Supersymmetric fermions on a graph of six sites and seven bonds

Spinless fermions may not occupy both ends of a bond, and the bonds are 1–2, 1–3, 2–4, 3–5, 3–6, 4–5, 4–6. Pᵢ projects on the states with all neighbours of i empty, and H = Σᵢ λᵢ²Pᵢ + Σ λᵢλⱼ(Pᵢc†ᵢcⱼPⱼ + h.c.), the second sum over bonds. Find the lowest eigenvalue E₀, and the particle numbers N at which it occurs, for
  (a) λ = (3, 3, 1, 1, 2, 2)
  (b) λ = (2, 2, 1, 1, 1, 1)
  (c) λ = (1, 1, 1, 1, 2, 2)
  (d) λ = (1, 1, 1, 1, 1, 1)

(a) Q = Σ λᵢcᵢPᵢ has Q² = 0 and QQ† + Q†Q = H. So H ≥ 0, and Q pairs every state of positive energy with one of the other parity. Counting configurations by N gives Witten's index 1 − 6 + 8 − 2 = 1, so E₀ = 0. With kets listing the occupied sites, created in ascending order, Q|i⟩ = λᵢ|∅⟩ and
  Q|14⟩ = −|1⟩ + 3|4⟩; Q|15⟩ = −2|1⟩ + 3|5⟩; Q|16⟩ = −2|1⟩ + 3|6⟩; Q|23⟩ = −|2⟩ + 3|3⟩; Q|25⟩ = −2|2⟩ + 3|5⟩; Q|26⟩ = −2|2⟩ + 3|6⟩; Q|34⟩ = −|3⟩ + |4⟩; Q|56⟩ = −2|5⟩ + 2|6⟩
  Q|156⟩ = 2|15⟩ − 2|16⟩ + 3|56⟩; Q|256⟩ = 2|25⟩ − 2|26⟩ + 3|56⟩
On N = 1 to 3, Q has the ranks 1, 5, 2, whatever the λ, as rescaling each ket by the product of its λᵢ shows. A sector has as many zero-energy states as configurations, minus the ranks of Q into it and out of it. At N = 2 the number of zero-energy states is 8 − 5 − 2 = 1, namely −4|14⟩ + |15⟩ + |16⟩ + 4|23⟩ − |25⟩ − |26⟩ + 12|34⟩. On that state Q gives the coefficients 4 − 2 − 2 on |1⟩, −4 + 2 + 2 on |2⟩, 12 − 12 on |3⟩, −12 + 12 on |4⟩, 3 − 3 on |5⟩, 3 − 3 on |6⟩, and Q† gives 2 − 2 on |156⟩, −2 + 2 on |256⟩. All these sums vanish. So E₀ = 0, and it occurs only at N = 2.

(b) Now
  Q|14⟩ = −|1⟩ + 2|4⟩; Q|15⟩ = −|1⟩ + 2|5⟩; Q|16⟩ = −|1⟩ + 2|6⟩; Q|23⟩ = −|2⟩ + 2|3⟩; Q|25⟩ = −|2⟩ + 2|5⟩; Q|26⟩ = −|2⟩ + 2|6⟩; Q|34⟩ = −|3⟩ + |4⟩; Q|56⟩ = −|5⟩ + |6⟩
  Q|156⟩ = |15⟩ − |16⟩ + 2|56⟩; Q|256⟩ = |25⟩ − |26⟩ + 2|56⟩
On N = 1 to 3, Q has the ranks 1, 5, 2. At N = 2 the number of zero-energy states is 8 − 5 − 2 = 1, namely −2|14⟩ + |15⟩ + |16⟩ + 2|23⟩ − |25⟩ − |26⟩ + 4|34⟩. On that state Q gives the coefficients 2 − 1 − 1 on |1⟩, −2 + 1 + 1 on |2⟩, 4 − 4 on |3⟩, −4 + 4 on |4⟩, 2 − 2 on |5⟩, 2 − 2 on |6⟩, and Q† gives 1 − 1 on |156⟩, −1 + 1 on |256⟩. All these sums vanish. So E₀ = 0, and it occurs only at N = 2.

(c) Now
  Q|14⟩ = −|1⟩ + |4⟩; Q|15⟩ = −2|1⟩ + |5⟩; Q|16⟩ = −2|1⟩ + |6⟩; Q|23⟩ = −|2⟩ + |3⟩; Q|25⟩ = −2|2⟩ + |5⟩; Q|26⟩ = −2|2⟩ + |6⟩; Q|34⟩ = −|3⟩ + |4⟩; Q|56⟩ = −2|5⟩ + 2|6⟩
  Q|156⟩ = 2|15⟩ − 2|16⟩ + |56⟩; Q|256⟩ = 2|25⟩ − 2|26⟩ + |56⟩
On N = 1 to 3, Q has the ranks 1, 5, 2. At N = 2 the number of zero-energy states is 8 − 5 − 2 = 1, namely −4|14⟩ + |15⟩ + |16⟩ + 4|23⟩ − |25⟩ − |26⟩ + 4|34⟩. On that state Q gives the coefficients 4 − 2 − 2 on |1⟩, −4 + 2 + 2 on |2⟩, 4 − 4 on |3⟩, −4 + 4 on |4⟩, 1 − 1 on |5⟩, 1 − 1 on |6⟩, and Q† gives 2 − 2 on |156⟩, −2 + 2 on |256⟩. All these sums vanish. So E₀ = 0, and it occurs only at N = 2.

(d) Now
  Q|14⟩ = −|1⟩ + |4⟩; Q|15⟩ = −|1⟩ + |5⟩; Q|16⟩ = −|1⟩ + |6⟩; Q|23⟩ = −|2⟩ + |3⟩; Q|25⟩ = −|2⟩ + |5⟩; Q|26⟩ = −|2⟩ + |6⟩; Q|34⟩ = −|3⟩ + |4⟩; Q|56⟩ = −|5⟩ + |6⟩
  Q|156⟩ = |15⟩ − |16⟩ + |56⟩; Q|256⟩ = |25⟩ − |26⟩ + |56⟩
On N = 1 to 3, Q has the ranks 1, 5, 2. At N = 2 the number of zero-energy states is 8 − 5 − 2 = 1, namely −2|14⟩ + |15⟩ + |16⟩ + 2|23⟩ − |25⟩ − |26⟩ + 2|34⟩. On that state Q gives the coefficients 2 − 1 − 1 on |1⟩, −2 + 1 + 1 on |2⟩, 2 − 2 on |3⟩, −2 + 2 on |4⟩, 1 − 1 on |5⟩, 1 − 1 on |6⟩, and Q† gives 1 − 1 on |156⟩, −1 + 1 on |256⟩. All these sums vanish. So E₀ = 0, and it occurs only at N = 2.